Anisotropic two-mode Rabi model: fifth level of a sector

A doublet (σz = ±1, σ₊ = σ₋† = |↑⟩⟨↓|) couples to untruncated oscillators a and b. In units of a's quantum,
H = a†a + b†b + 0.1σz + 0.25(abσ₊ + a†b†σ₋) + 0.3(a†b†σ₊ + abσ₋).
Enclose the fifth-lowest eigenvalue E among the states that H connects to |0,0,↑⟩ (no quanta in a, none in b).

Bounds are rounded outwards (lower ones down, upper ones up). Gaps come from the printed numbers.

abσ₋ annihilates |0,0,↑⟩, and a†b†σ₋ and a†b†σ₊ alternately generate |0,0,↑⟩, |1,1,↓⟩, |2,2,↑⟩, |3,3,↓⟩, |4,4,↑⟩, …. In this chain d(n) = ⟨n|H|n⟩ and β(n) = ⟨n−1|H|n⟩², counting sites from 0.
|2j,2j,↑⟩: d(2j) = 2j + 2j + 0.1 = 4j + 0.1, β(2j) = 0.09(2j)².
|2j+1,2j+1,↓⟩: d(2j+1) = (2j+1) + (2j+1) − 0.1 = 4j + 1.9, β(2j+1) = 0.0625(2j+1)².
Thus d = 0.1, 1.9, 4.1, 5.9, 8.1, 9.9, 12.1, 13.9, … and β = 0, 0.0625, 0.36, 0.5625, 1.44, 1.5625, 3.24, 3.0625, ….

For any weight q > 0, a link can lower the energy by at most qψ(n)² + (β/q)ψ(n−1)², by a completed square. So H ≥ diag R, with R(n) = d(n) − q(n) − β(n+1)/q(n+1) and q(0) = 0. For the tail, q(2j) = 0.5(2j) and q(2j+1) = 0.5(2j+1) give
R(2j) = 4j + 0.1 − 0.5(2j) − 0.125(2j+1) = 2.75j − 0.025,
R(2j+1) = 4j + 1.9 − 0.5(2j+1) − 0.18(2j+2) = 2.64j + 1.04.
Beyond site 9, R(n) ≥ R(10) = 13.725 ≥ x = 7.746, so there the pivots of H − x, eliminated inwards by p(n) = d(n) − x − β(n+1)/p(n+1), are at least q(n). From q(10) = 5, rounding down:
p(9): 10.154 − 9/5 → 8.354
p(8): 8.354 − 5.0625/8.354 → 7.748
p(7): 6.154 − 5.76/7.748 → 5.41
p(6): 4.354 − 3.0625/5.41 → 3.787
p(5): 2.154 − 3.24/3.787 → 1.298
p(4): 0.354 − 1.5625/1.298 → −0.85
p(3): −1.846 + 1.44/0.85 → −0.152
p(2): −3.646 + 0.5625/0.152 → 0.054
p(1): −5.846 − 0.36/0.054 → −12.513
p(0): −7.646 + 0.0625/12.513 → −7.642
With four negative pivots, Sylvester's law of inertia allows at most four levels below x, so E ≥ 7.746.

Cutting the chain after site 9 can only raise each level (Ritz). At x = 7.748, rounding up:
p(9): 10.152 → 10.152
p(8): 8.352 − 5.0625/10.152 → 7.854
p(7): 6.152 − 5.76/7.854 → 5.419
p(6): 4.352 − 3.0625/5.419 → 3.787
p(5): 2.152 − 3.24/3.787 → 1.297
p(4): 0.352 − 1.5625/1.297 → −0.852
p(3): −1.848 + 1.44/0.852 → −0.157
p(2): −3.648 + 0.5625/0.157 → −0.065
p(1): −5.848 + 0.36/0.065 → −0.309
p(0): −7.648 + 0.0625/0.309 → −7.445
Five are negative, so E < 7.748.

Likewise, with more digits and enough sites to converge, for levels 1 to 6:
level | uncoupled | lower | upper
1 | 0.1 | 0.0641 | 0.0642
2 | 1.9 | 1.7724 | 1.7725
3 | 4.1 | 3.9278 | 3.9279
4 | 5.9 | 5.6063 | 5.6064
5 | 8.1 | 7.7473 | 7.7474
6 | 9.9 | 9.5196 | 9.5197
Levels 3 and 4 stay at least 1.67 apart.

Levels 4 to 6 have the mean spacing D ≈ 1.96. Each row is a separate certificate, whose pivots keep more digits than the worked ones.
last site kept | lower (pivots) | upper (chain cut there) | gap/D | time
4 | 6.32 (tail) | 8.65 | 1.2 | 4 ms
5 | 7.65 | 8.01 | 0.18 | 4 ms
7 | 7.740 | 7.753 | 0.0066 | 3 ms
8 | 7.74681 | 7.74770 | 4.5e-4 | 4 ms
10 | 7.7473072 | 7.7473113 | 2.1e-6 | 4 ms
12 | 7.747309743 | 7.747309755 | 6.1e-9 | 4 ms
(tail): set by the least R further out.

The uncertified eigenvector's largest weights are 37% on |4,4,↑⟩, 35% on |5,5,↓⟩ and 19% on |3,3,↓⟩, with ⟨a†a⟩ ≈ 4.33, ⟨b†b⟩ ≈ 4.33 and ⟨σz⟩ ≈ −0.082.